Testing a 2-RDM bound against second-order perturbation theory: 8 electrons in 8 orbitals of the pentadienyl cation with its C4–C5 bond stretched to 1.60 Å

The pentadienyl cation (C₅H₇⁺, SMILES C=C[CH+]C=C, with its heavy atoms numbered from the left), with its C4–C5 bond stretched from 1.36 to 1.60 Å. Bond lengths in Å: C3–C4 1.40; C3–H9 1.09; C4–H10 1.08. We keep 8 electrons in 8 localized RHF/6-31G orbitals, and freeze the other 28. Filled in the mean field: 1 = σ(C4–H10), 2 = σ(C3–H9), 3 = π(C3–C4–C5), 4 = σ(C4–C5). Empty: 5 = σ*(C4–C5), 6 = π*(C3–C4), 7 = σ*(C4–H10), 8 = σ*(C3–H9).

H = Σ h_pq E_pq + ½ Σ (pq|rs)(E_pq E_rs − δ_qr E_ps), where E_pq = a_p†a_q + b_p†b_q, and a and b annihilate up and down electrons. Our bounds are for this finite model, defined by these rounded integrals, with h_pq = h_qp, (pq|rs) = (qp|rs) = (rs|pq) and all others zero. Repulsion integrals under 12 were replaced by their mean field. All energies are in millihartree.
h11 = −3517, h22 = −3117, h33 = −3070, h44 = −3621, h55 = −2885, h66 = −2662, h77 = −2581, h88 = −2183, h12 = 37, h14 = −106, h15 = −53, h17 = −390, h18 = 6, h24 = −28, h25 = 20, h27 = 6, h28 = −203, h36 = 182, h45 = −337, h47 = −13, h48 = 16, h57 = −21, h58 = −72, h78 = 55
(11|11) = 699, (11|22) = 221, (11|33) = 376, (11|44) = 384, (11|55) = 419, (11|66) = 318, (11|77) = 648, (11|88) = 223, (22|22) = 699, (22|33) = 291, (22|44) = 240, (22|55) = 243, (22|66) = 441, (22|77) = 223, (22|88) = 648, (33|33) = 391, (33|44) = 413, (33|55) = 420, (33|66) = 356, (33|77) = 365, (33|88) = 285, (44|44) = 663, (44|55) = 619, (44|66) = 300, (44|77) = 382, (44|88) = 234, (55|55) = 628, (55|66) = 315, (55|77) = 417, (55|88) = 239, (66|66) = 492, (66|77) = 312, (66|88) = 431, (77|77) = 654, (77|88) = 223, (88|88) = 653
(13|13) = 23, (14|14) = 14, (15|15) = 23, (16|16) = 13, (17|17) = 158, (26|26) = 33, (28|28) = 161, (34|34) = 36, (35|35) = 19, (36|36) = 79, (37|37) = 13, (45|45) = 156, (47|47) = 16, (57|57) = 22, (68|68) = 23
(11|17) = 12, (11|18) = 28, (11|27) = −16, (11|28) = 35, (11|36) = −84, (11|45) = 102, (11|47) = 28, (22|17) = 34, (22|18) = −17, (22|25) = −20, (22|27) = 27, (22|36) = 89, (22|45) = 28, (22|47) = −15, (22|57) = −18, (33|17) = 74, (33|28) = 45, (33|36) = −41, (33|45) = 46, (44|14) = 16, (44|15) = 33, (44|17) = 89, (44|28) = 22, (44|36) = −86, (44|48) = −16, (55|14) = 13, (55|15) = 24, (55|17) = 105, (55|28) = 27, (55|36) = −88, (55|45) = 17, (55|48) = −13, (66|17) = 58, (66|28) = 102, (66|36) = 60, (66|45) = 62, (66|57) = −17, (77|17) = −17, (77|18) = 25, (77|27) = −17, (77|28) = 34, (77|36) = −79, (77|45) = 103, (77|47) = 23, (88|17) = 33, (88|18) = −17, (88|25) = −17, (88|27) = 24, (88|28) = −15, (88|36) = 85, (88|45) = 29, (88|47) = −14, (88|57) = −18
(13|16) = −17, (13|34) = 12, (13|37) = 15, (13|67) = −12, (14|15) = 15, (14|17) = 14, (14|45) = 12, (14|57) = 13, (15|57) = 18, (17|36) = −28, (17|45) = 41, (23|26) = 15, (26|68) = 24, (28|36) = 30, (28|45) = 13, (34|46) = −18, (34|56) = −12, (35|56) = −12, (36|45) = −23, (47|57) = 17

To see why a bound on the energy E of the lowest singlet is loose, we weaken the correlation. Let F = Σ ε_p n_p, where ε is the diagonal of the Fock matrix, and replace H by F + λ(H − F). Does the bound get the energy right to second order in λ, and which conditions make it do so? The variational 2-RDM (two-electron reduced density matrix) lower bound, or bootstrap, is a semidefinite program. Its unknowns are the one- and two-body moments (expectation values), and it minimizes ⟨H⟩ under conditions that the true state meets. The moments that it finds, the minimizer, need not be those of any state. They can be taken real, and averaged over spin rotations and the changes of orbitals' signs that leave H unchanged. We start with the sum rules ⟨N⟩ = 8, ⟨E_pq N⟩ = 8⟨E_pq⟩ and ⟨S²⟩ = 0, and with ⟨O†O⟩ ≥ 0 for every O that removes two electrons (the P condition), adds two (Q) or moves one (G). At each step we try further conditions, shortlist them by their results, and from that list keep the cheapest that gains at least three quarters as much as the best, as λ → 0 when we aim at weak coupling and otherwise at λ = 1. But if we aim at weak coupling and some get the second order right, we keep the cheapest of those.

For orbital 1, say, α1 = a1†a1, β1 = b1†b1, α1′ = 1 − α1, n1 = E11, m1 = 2 − n1, S1 is its spin, and z1 and s1 project on zero and single occupation. A configuration lists the number of electrons in each orbital. The upper bound comes from a trial state, here the lowest singlet eigenvector, at −16703.516. Its main configurations, with their weights rounded down, are 22220000 96.1%, 22202000 0.83%, 22020200 0.83%, 20220002 0.75%, 02220020 0.70%, 21120101 0.13%. Numbers are computed in floating point unless they are called proved. Proved bounds are rounded outwards. Unproved energies and gains can be off by 1 in their last digit, as we round them so that they add up. Working uses the printed numbers, an expectation value given without working uses the unrounded moments, and a 0 may be a small number rounded.

The ε_p = h_pp + Σ_i [2(pp|ii) − (pi|pi)], summed over filled i, are −893, −914, −578, −934, 319, 43, 468 and 436. The mean-field determinant has ⟨H⟩ = −16644.
Second-order perturbation theory lowers the energy by λ² times the sum over excitations of a squared matrix element divided by the rise in F. That is 156²/2506 ≈ 9.71 for 44→55, 161²/2700 ≈ 9.60 for 22→88, 158²/2722 ≈ 9.17 for 11→77, 79²/1242 ≈ 5.02 for 33→66, 4·41²/2614 ≈ 2.57 for 14→57, 4·30²/1971 ≈ 1.83 for 23→68, 4·28²/1982 ≈ 1.58 for 13→67, 4·23²/1874 ≈ 1.13 for 34→56 and 1.52 for the rest, which add up to 42.13.

At λ = 1, ½ and ¼, the lowest singlet's energy less the determinant's, divided by λ², is −59.516, −49.096 and −45.310. The gaps that P, Q and G leave, divided by λ², are 4.096, 1.790 and 1.218. Their limit as λ → 0 comes from another semidefinite program, for the first- and second-order changes in the moments, and is 0.877. It isn't zero, so P, Q and G get even the second-order energy wrong.

Step 1. We aim at weak coupling, and look at λ = ¼, with the lowest eigenvector there as the trial state. We show a few of the moments, rounded, in units of 10⁻⁶. We mostly pick ones that differ a lot from the trial state's, or that a test below depends on.
moment | meaning | trial state | minimizer
m2 | holes in σ(C3–H9) | 638 | 642
z2 | σ(C3–H9) empty | 284 | 301
m1m2 | holes in σ(C4–H10) times holes in σ(C3–H9) | 0 | 1117
m2n7 | holes in σ(C3–H9) times electrons in σ*(C4–H10) | 1 | 1114
S2·S4 | spin correlation of σ(C3–H9) and σ(C4–C5) | 0 | 41
E51² | a pair from σ(C4–H10) to σ*(C4–C5) | −4780 | −8431
E62² | a pair from σ(C3–H9) to π*(C3–C4) | −9104 | −12282
Against the trial state, the minimizer changes the terms of H that move no electrons by +0.083. Among the others, it saves most on moving a pair from σ(C3–H9) to π*(C3–C4) (−0.026), then a pair from σ(C4–H10) to σ*(C4–C5) (−0.021), then a pair from π(C3–C4–C5) to σ*(C4–C5) (−0.019).
With K = n5 + n6 + n7 + n8 electrons excited, ⟨K(K − 1)⟩/⟨K⟩ would be 1 for double excitations alone. It is 1.00 in the trial state and 2.78 in the minimizer, whose excitations come in larger bunches.

To leading order, a double excitation's probability is the square of its amplitude, the moment that moves two electrons from given filled to given empty spin orbitals. So the sum of those squares, divided by half the number of excited electrons, should be at most 1 to that order. It is 0.998 in the trial state and 1.051 in the minimizer, which gets more amplitude than it pays for in excited electrons.

To find the numbered tests, we scan thousands of simple inequalities at the minimizer, and pick a few that it breaks, favouring short ones with a large estimated gain.

(1) W = 3 S2·S8 − S2·S4 vanishes unless σ(C3–H9) has an unpaired electron. If only orbital 8 has one too, W ≥ −9/4, and if only 4 has, W ≥ −¼. If both have, W is ½ in the quartet and −½ ± ½√13 in the doublets. So, rounding down, W ≥ −(19/8) s2.
⟨(19/8) s2 + 3 S2·S8 − S2·S4⟩ = (19/8)(39) + 3(−46) − 41 ≈ −86, which is impossible. The trial state gives 9.

(2) The spin of σ*(C3–H9) can couple to σ(C3–H9) only while that holds one electron, and S2·S8 is −¾ in a singlet and ¼ in a triplet. So S2·S8 ≥ −¾ s2.
⟨¾ s2 + S2·S8⟩ = ¾(39) + (−46) = −16.75, which is impossible. The trial state gives 0.1.

Erdahl's T1 condition is ⟨O†O + OO†⟩ ≥ 0 for any sum O of products of three annihilators. The three-body terms cancel. T2 is like T1, but for products of a creator followed by two annihilators. T2′ extends T2 by letting each of its two squares add its own single annihilators, on any of the same orbitals, to O. Three sets in braces give the orbitals for each of O's three factors. Doublet or quartet limits O to that spin. We can ask that a few orbitals have a positive reduced density matrix, with only the electron numbers and spins that the other orbitals can complete. Its higher moments are new unknowns, shared with any other condition on those orbitals.
A condition's cost is its number of Lagrange multipliers: one for an equation or inequality, and r(r + 1)/2 for each spin block with r rows, which makes 6304 for P, Q and G.
Several candidates are chosen in advance, with each factor on all the filled or all the empty orbitals. They include two blocks of T2′ that we already expect, together, to get the second order right. To search for good orbitals for another condition, we estimate the gains of many choices at the λ that we look at, solve with up to three of the most promising, and list the best at that λ. Other candidates may just take the orbitals of a numbered test. In all we solve with 15 conditions, and list 13.
condition | cost | gap/λ² at 1 | at ½ | at ¼ | as λ → 0
(2) alone | 1 | 4.095 | 1.680 | 1.059 | 0.680
T2 on {2,3}†{2}{8} | 13 | 3.439 | 1.439 | 0.964 | 0.680
density matrix of {2,4,8} | 105 | 4.052 | 1.664 | 1.051 | 0.670
T1 on {1,2,3,8}{1,2,3,8}{2,3,6,8} | 721 | 2.713 | 1.169 | 0.790 | 0.580
density matrices of {1,4,5,7} and {1,5,6,7} | 1890 | 3.110 | 1.082 | 0.598 | 0.327
T2′ on {1,3,4,5,6,7}†{1,4}{5,7} | 2130 | 2.945 | 1.178 | 0.788 | 0.556
T1 on {1,2,3,4}{1,2,3,4}{5,6,7,8} | 2380 | 2.248 | 0.770 | 0.443 | 0.272
T2 on {1,2,3,4}†{5,6,7,8}{5,6,7,8} | 2380 | 4.096 | 1.790 | 1.218 | 0.877
T2′ on {1,2,3,4}†{5,6,7,8}{5,6,7,8} | 3540 | 3.740 | 1.198 | 0.540 | 0.127
T2′ on {5,6,7,8}†{1,2,3,4}{1,2,3,4} | 3540 | 3.618 | 1.180 | 0.535 | 0.089
T2′ on {1,2,3,4}†{5,6,7,8}{5,6,7,8} plus T2′ on {5,6,7,8}†{1,2,3,4}{1,2,3,4} | 7080 | 3.476 | 1.072 | 0.442 | 0.000
T2 on {1,2,3,4}†{1,2,3,4}{5,6,7,8} | 10336 | 2.427 | 0.868 | 0.569 | 0.422
doublet T1 | 14196 | 0.942 | 0.195 | 0.068 | 0.023
The cheapest that gets the second order right, to these digits, is T2′ on {1,2,3,4}†{5,6,7,8}{5,6,7,8} plus T2′ on {5,6,7,8}†{1,2,3,4}{1,2,3,4}. We keep T2′ on {1,2,3,4}†{5,6,7,8}{5,6,7,8} plus T2′ on {5,6,7,8}†{1,2,3,4}{1,2,3,4}.

Step 2. We aim at full strength, and look at λ = 1. The unit is now 10⁻⁴.
moment | meaning | trial state | minimizer
m1m2 | holes in σ(C4–H10) times holes in σ(C3–H9) | 3 | 223
m2n6 | holes in σ(C3–H9) times electrons in π*(C3–C4) | 36 | 206
m2n7 | holes in σ(C3–H9) times electrons in σ*(C4–H10) | 3 | 218
S2·S6 | spin correlation of σ(C3–H9) and π*(C3–C4) | 1 | 10
E63² | a pair from π(C3–C4–C5) to π*(C3–C4) | −1839 | −2122
Against the trial state, the minimizer changes the terms of H that move no electrons by +5.18. Among the others, it saves most on moving a pair from π(C3–C4–C5) to π*(C3–C4) (−2.23), then a pair from σ(C3–H9) to π*(C3–C4) (−0.86).
⟨K(K − 1)⟩/⟨K⟩ is 2.62, against 1.04 in the trial state.

(3) The spin of π*(C3–C4) can couple to σ(C3–H9) only while that holds one electron. So S2·S6 ≤ ¼ s2.
⟨¼ s2 − S2·S6⟩ = ¼(18) − 10 = −5.5, which is impossible. The trial state gives 3.5.

(4) X = α6 + α8 + β8 − α2′ − β2′ takes integer values, so X(X − 1) ≥ 0.
⟨½X(X − 1)⟩ = ⟨α2′ + β2′ + α2′β2′ − α2′α6 − β2′α6 − α2′α8 − β2′α8 − α2′β8 − β2′β8 + α6α8 + α6β8 + α8β8⟩ = 100 + 100 + 91 − 48 − 55 − 90 − 83 − 83 − 90 + 17 + 23 + 81 = −37, which is impossible. The trial state gives 4.9.

Braces limit O to some orbitals.
We solve with 8 conditions, and list 7.
condition | cost | gap/λ² at 1 | at ½ | at ¼ | as λ → 0
T2 on {3}†{2}{8} | 4 | 2.899 | 0.854 | 0.349 | 0.000
density matrix of {2,6} | 15 | 3.470 | 1.071 | 0.441 | 0.000
density matrix of {2,6,8} | 105 | 2.360 | 0.721 | 0.298 | 0.000
quartet T1 | 1596 | 2.573 | 0.671 | 0.245 | 0.000
T1 on {1,2,3,4}{1,2,3,4}{5,6,7,8} | 2380 | 1.900 | 0.467 | 0.178 | 0.000
T2′ on {2,3,4,8} | 2928 | 2.391 | 0.697 | 0.285 | 0.000
T2 on {1,2,3,4}†{1,2,3,4}{5,6,7,8} | 10336 | 2.104 | 0.553 | 0.215 | 0.000
We keep T1 on {1,2,3,4}{1,2,3,4}{5,6,7,8}.

Step 3. We aim at full strength, and look at λ = 1. The unit is now 10⁻⁵.
moment | meaning | trial state | minimizer
m1m2 | holes in σ(C4–H10) times holes in σ(C3–H9) | 32 | 2138
m1n8 | holes in σ(C4–H10) times electrons in σ*(C3–H9) | 33 | 2046
m2n6 | holes in σ(C3–H9) times electrons in π*(C3–C4) | 357 | 950
m2n8 | holes in σ(C3–H9) times electrons in σ*(C3–H9) | 3257 | 3515
E62² | a pair from σ(C3–H9) to π*(C3–C4) | −4127 | −5940
Against the trial state, the minimizer changes the terms of H that move no electrons by +3.97. Among the others, it saves most on moving a pair from σ(C3–H9) to π*(C3–C4) (−0.60), then an electron from π(C3–C4–C5) to π*(C3–C4) (−0.52), then a pair from π(C3–C4–C5) to σ*(C4–C5) (−0.38).
⟨K(K − 1)⟩/⟨K⟩ is 2.11, against 1.04 in the trial state.

(5) X = α6 + α8 − α2′ takes integer values, so X(X − 1) ≥ 0.
⟨½X(X − 1)⟩ = ⟨α2′ − α2′α6 − α2′α8 + α6α8⟩ = 977 − 219 − 913 + 108 = −47, which is impossible. The trial state gives 2.5.

(6) This tests the amplitude for moving an electron from π(C3–C4–C5) to π*(C3–C4) with the T1 operators u = a2b6a8, v = a2b3a8 and w = a2a6b8, writing (u,v) for ⟨u†v + vu†⟩.
(u,u) = ⟨α2β6α8 + α2′β6′α8′⟩ = ⟨α2′ − α2′β6 − α2′α8 + β6α8⟩ = 977 − 256 − 913 + 159 = −33, which is already impossible
(v,v) = ⟨α2β3α8 + α2′β3′α8′⟩ = ⟨α8 + α2′β3′ − α2′α8 − β3′α8⟩ = 917 + 235 − 913 − 168 = 71
(w,w) = ⟨α2α6β8 + α2′α6′β8′⟩ = ⟨α2′ − α2′α6 − α2′β8 + α6β8⟩ = 977 − 219 − 845 + 159 = 72
(u,v) = ⟨−b6†b3α2′ + b6†b3α8⟩ = −64 + 37 = −27
(u,w) = ⟨−a6†b8†b6a8⟩ = −51
(v,w) = ⟨−a6†b8†b3a8⟩ = −49
For O = 2u + v + w, (O,O) = 4(−33) + 71 + 72 + 4(−27) + 4(−51) + 2(−49) = −399, which is impossible. The trial state gives 80. Mixing in 399/479 ≈ 83% of the trial state would repair it, so alone it can close at most that much of the gap.

We solve with 8 conditions, and list 6.
condition | cost | gap/λ² at 1 | at ½ | at ¼ | as λ → 0
(5) alone | 1 | 1.833 | 0.436 | 0.163 | 0.000
(6) alone | 1 | 1.828 | 0.455 | 0.174 | 0.000
density matrix of {2,3,6,8} | 945 | 1.410 | 0.358 | 0.133 | 0.000
T2 on {2,3,4,6,8}†{2,3,6,8}{2,3,6,8} | 3705 | 1.568 | 0.401 | 0.152 | 0.000
T1 on {6,7,8}{1,3,7,8}{1,2,3,4,5} | 4582 | 1.398 | 0.351 | 0.136 | 0.000
T2 on {5,6,7,8}†{1,2,3,4}{5,6,7,8} | 10336 | 1.787 | 0.420 | 0.152 | 0.000
We keep the density matrix of {2,3,6,8}.

Step 4. We aim at full strength, and look at λ = 1. The unit is now 10⁻⁴.
moment | meaning | trial state | minimizer
z1 | σ(C4–H10) empty | 75 | 83
m1m2 | holes in σ(C4–H10) times holes in σ(C3–H9) | 3 | 191
m1n5 | holes in σ(C4–H10) times electrons in σ*(C4–C5) | 20 | 81
m1n8 | holes in σ(C4–H10) times electrons in σ*(C3–H9) | 3 | 189
E71E54 | electrons from σ(C4–H10) to σ*(C4–H10) and from σ(C4–C5) to σ*(C4–C5) | −677 | −722
Against the trial state, the minimizer changes the terms of H that move no electrons by +3.13. Among the others, it saves most on moving two electrons from σ(C4–H10) and σ(C4–C5) to σ*(C4–C5) and σ*(C4–H10) (−0.37), then a pair from σ(C4–H10) to σ*(C4–H10) (−0.33), then an electron from π(C3–C4–C5) to π*(C3–C4) (−0.30).
⟨K(K − 1)⟩/⟨K⟩ is 2.08, against 1.04 in the trial state.

(7) This tests a diagonal element of T1 on σ(C4–H10), σ*(C4–C5) and σ*(C4–H10), with u = a1a5a7.
(u,u) = ⟨α1α5α7 + α1′α5′α7′⟩ = ⟨α1′ − α1′α5 − α1′α7 + α5α7⟩ = 92 − 20 − 89 + 12 = −5, which is impossible. The trial state gives 0.7.

(8) W = 2 S1·S7 + S1·S3 vanishes unless σ(C4–H10) has an unpaired electron. If only orbital 7 has one too, W ≥ −3/2, and if only 3 has, W ≥ −¾. If both have, W is ¾ in the quartet and −¾ ± ½√3 in the doublets. So, rounding down, W ≥ −(13/8) s1.
⟨(13/8) s1 + 2 S1·S7 + S1·S3⟩ = (13/8)(18) + 2(−15) + (−4) = −4.75, which is impossible. The trial state gives 3.8.

We solve with 8 conditions, and list 6.
condition | cost | gap/λ² at 1 | at ½ | at ¼ | as λ → 0
T1 on {1,5,7} | 37 | 1.340 | 0.340 | 0.127 | 0.000
density matrix of {1,3,7} | 105 | 1.350 | 0.333 | 0.126 | 0.000
density matrix of {1,4,5,7} | 945 | 1.165 | 0.265 | 0.095 | 0.000
T1 on {1,3,4,5,6,7,8} | 6958 | 0.824 | 0.189 | 0.069 | 0.000
T2 on {1,2,3,4}†{1,2,3,4}{5,6,7,8} | 10336 | 1.220 | 0.295 | 0.113 | 0.000
doublet T1 | 14196 | 0.633 | 0.139 | 0.048 | 0.000
We keep T1 on {1,3,4,5,6,7,8}.

At λ = 1 the gap is now 0.824, and the error in the second-order energy has gone from 0.877 to 0.000. Leaving out each addition in turn would lose 0.092, 0.010, 0.531 and 0.586 at λ = 1. For comparison, P, Q and G would leave 0.717 with all of T1 at a cost of 15792, or 0.076 with all of T2′ at a cost of 164856.

For the conditions that we kept, the Lagrange multipliers write H as a constant plus terms with nonnegative expectation values (a sum-of-squares certificate, too long to print). Rounding them and the trial state, checking in exact arithmetic and rounding the result outwards proves −16704.340 ≤ E ≤ −16703.515.
Evaluating the certificate in the trial state shows where the remaining gap is, rounded so as to add up: 0.055 in P, 0.040 in Q, 0.432 in G, 0.020 in T2′ on {1,2,3,4}†{5,6,7,8}{5,6,7,8} plus T2′ on {5,6,7,8}†{1,2,3,4}{1,2,3,4}, 0.022 in T1 on {1,2,3,4}{1,2,3,4}{5,6,7,8}, 0.050 in the density matrix of {2,3,6,8} and 0.205 in T1 on {1,3,4,5,6,7,8}.